Moment hierarchy for a compass–Heisenberg-type model on an eight-coordinated cubic net, K = (1, 1), J = −0.1

Spins 1/2 with Pauli matrices σ = (X, Y, Z) sit on an infinite eight-coordinated cubic net. Its 3D cell has six sites (A1 to A6), and A2(−1,0,0) is A2 shifted by (−1,0,0) cells. Each cell's 24 bonds form two symmetry classes:
class 1, K₁ = 1: x-bonds A1–A2(−1,0,0), A1–A3(0,0,−1), A1–A5(0,1,0), A1–A6(−1,−1,0), A2–A4(0,1,0), A2–A5(1,1,1), A2–A6, A3–A4(−1,−1,−1), A3–A5(−1,0,0), A3–A6(0,−1,1), A4–A5(0,0,1), A4–A6(1,0,1) (making a connected net)
class 2, K₂ = 1: y-bonds A1–A2, A1–A3, A1–A5, A1–A6(0,0,1), A2–A4, A2–A5, A2–A6(0,0,1), A3–A4, A3–A5, A3–A6(0,0,1), A4–A5, A4–A6(0,0,1) (making octahedra)
H = Σ K σᵞᵢσᵞⱼ + J Σ σᵢ·σⱼ counts each bond once, with J = −0.1. Here γ is the bond's own axis. Bound the ground-state energy per site, e.

Bounds and proved ranges are rounded outwards (lower ends down, upper ends up). Gaps and percentages come from the printed numbers.

Let k₁, k₂ be the means of ⟨σᵞσᵞ⟩ over each class and c₁, c₂ those of ⟨σ·σ⟩ over each class. Then e = 2k₁ + 2k₂ − 0.2 c₁ − 0.2 c₂. One bond is diagonal in Bell states, with levels −0.7, −1.1, 0.9, 0.9. Term by term, e ≥ −4 × 1.1 = −4.4000.

Any state bounds e from above. These repeat a unit along the given cell vectors, perhaps with commuting or disjoint gates on top, so that interval arithmetic can evaluate them on the infinite lattice.
optimized unit | repeated by | e ≤
twelve unentangled spins | (1,1,0) (1,0,1) (0,1,1) | −2 + 10⁻⁶
twelve spins with 48 commuting gates exp(−iθSᶻSᶻ), one a bond, in local axes | (1,1,0) (1,0,1) (0,1,1) | −2.1118
two 12-site clusters | (2,2,0) (1,0,1) (0,1,1) | −2.1108
one 12-site cluster joined by three 4-site gates | (1,1,0) (1,0,1) (0,1,1) | −2.1132

The matrix ⟨P†Q⟩ over any list of operators is positive semidefinite in every state. A ground state averaged over symmetries keeps its energy, so entries can be equated under translations and 24 point operations, and many vanish or coincide by spin symmetries and time reversal. Optimizing over the remaining entries, or moments, is a semidefinite program, whose dual certificate is verified in interval arithmetic. The list is centred on A1, with 1 included, and reach is the sum of an operator's sites' distances from the centre, in bonds. For example, with A1, A2(−1,0,0), A2, A3(0,0,−1) as sites 0 to 3, the matrix's real part includes
P \ Q | X₀ | X₁ | X₂ | iZ₀Y₂ | iZ₀Y₃
X₀ | 1 | k₁ | ⟨X₀X₂⟩ | k₂ | ⟨Y₀Y₃⟩
X₁ | k₁ | 1 | ⟨X₁X₂⟩ | 0 | 0
X₂ | ⟨X₀X₂⟩ | ⟨X₁X₂⟩ | 1 | −⟨Z₀Z₂⟩ | 0
iZ₀Y₂ | k₂ | 0 | −⟨Z₀Z₂⟩ | 1 | ⟨Y₂Y₃⟩
iZ₀Y₃ | ⟨Y₀Y₃⟩ | 0 | 0 | ⟨Y₂Y₃⟩ | 1

rung | operators added (how many) | moments | e ≥ | relative gap to −2.1132 | uncertified k₁, k₂, c₁, c₂ | seconds
1 | X, Y, Z to reach 1 (27); H's own bond strings to reach 1 (24) | 27 | −2.2333 | 5.7% | −0.90, −0.22, −0.72, 0.69 | <0.1
2 | X, Y, Z to reach 3 (411); H's own bond strings to reach 2 (36) | 546 | −2.2095 | 4.6% | −0.90, −0.19, −0.65, 0.81 | 0.8
3 | other Pauli strings on bonds to reach 2 (72) | 603 | −2.1303 | 0.81% | −0.94, −0.12, −0.86, 0.95 | 1
4 | other Pauli strings on bonds to reach 4 (576) | 4266 | −2.1289 | 0.74% | −0.94, −0.12, −0.86, 0.96 | 26

Starting from rung 3's −2.1303, each group of operators is either dropped or extended by one shell, and the extensions' gains were used to choose rung 4:
operators | e ≥ if dropped | next reach (how many) | moments | e ≥ if extended
X, Y, Z | −2.2326 | not run | – | –
H's own bond strings | −2.1303 | 3 (180) | 2235 | −2.1303
other Pauli strings on bonds | −2.2095 | 3 (360) | 2811 | −2.1290
Dropping X, Y, Z costs most, 0.1023 or 598% of that rung's gap. Of the extensions that were run, that of other Pauli strings on bonds gains most, 0.0013 or 7.6% of that rung's gap.

Rung 4 raises the −4.4000 found by hand to −2.1289, with a separate certificate that isn't printed. So −2.1289 ≤ e ≤ −2.1132, which is 0.1132 to 0.1289 below the unentangled state's −2. Diagonalizing 12 sites with periods (1,1,0) (1,0,1) (0,1,1) gives an uncertified −2.1173. Minimizing and maximizing a mean under rung 3 and e ≤ −2.1132 bounds it too.
symmetry-averaged mean | rung 4, uncertified | best trial state | proved range
k₁ | −0.939 | −0.949 | −0.976 to −0.884
k₂ | −0.116 | −0.102 | −0.160 to −0.074
c₁ | −0.861 | −0.916 | not run
c₂ | 0.955 | 0.976 | 0.865 to 0.996

At other values of J, rung 3 and a state with commuting gates, its repeating unit and angles chosen afresh for each row, give these bounds, beside the rung's uncertified means:
J | e ≥ | e ≤ | relative gap | k₁ | k₂ | c₁ | c₂
−0.7 | −3.0417 | −3.0045 | 1.2% | −0.13 | −0.11 | 0.89 | 0.94
−0.5 | −2.3800 | −2.2662 | 5.0% | −0.51 | −0.15 | 0.17 | 0.89
−0.3 | −2.2000 | −2.1705 | 1.4% | −0.90 | −0.13 | −0.68 | 0.93
0.1 | −2.1828 | −2.1004 | 3.9% | −0.80 | −0.15 | −0.91 | −0.54
0.3 | −2.7985 | −2.4293 | 15% | −0.75 | −0.17 | −1.03 | −0.59
0.7 | −4.1875 | −3.6999 | 13% | −0.61 | −0.21 | −1.14 | −0.67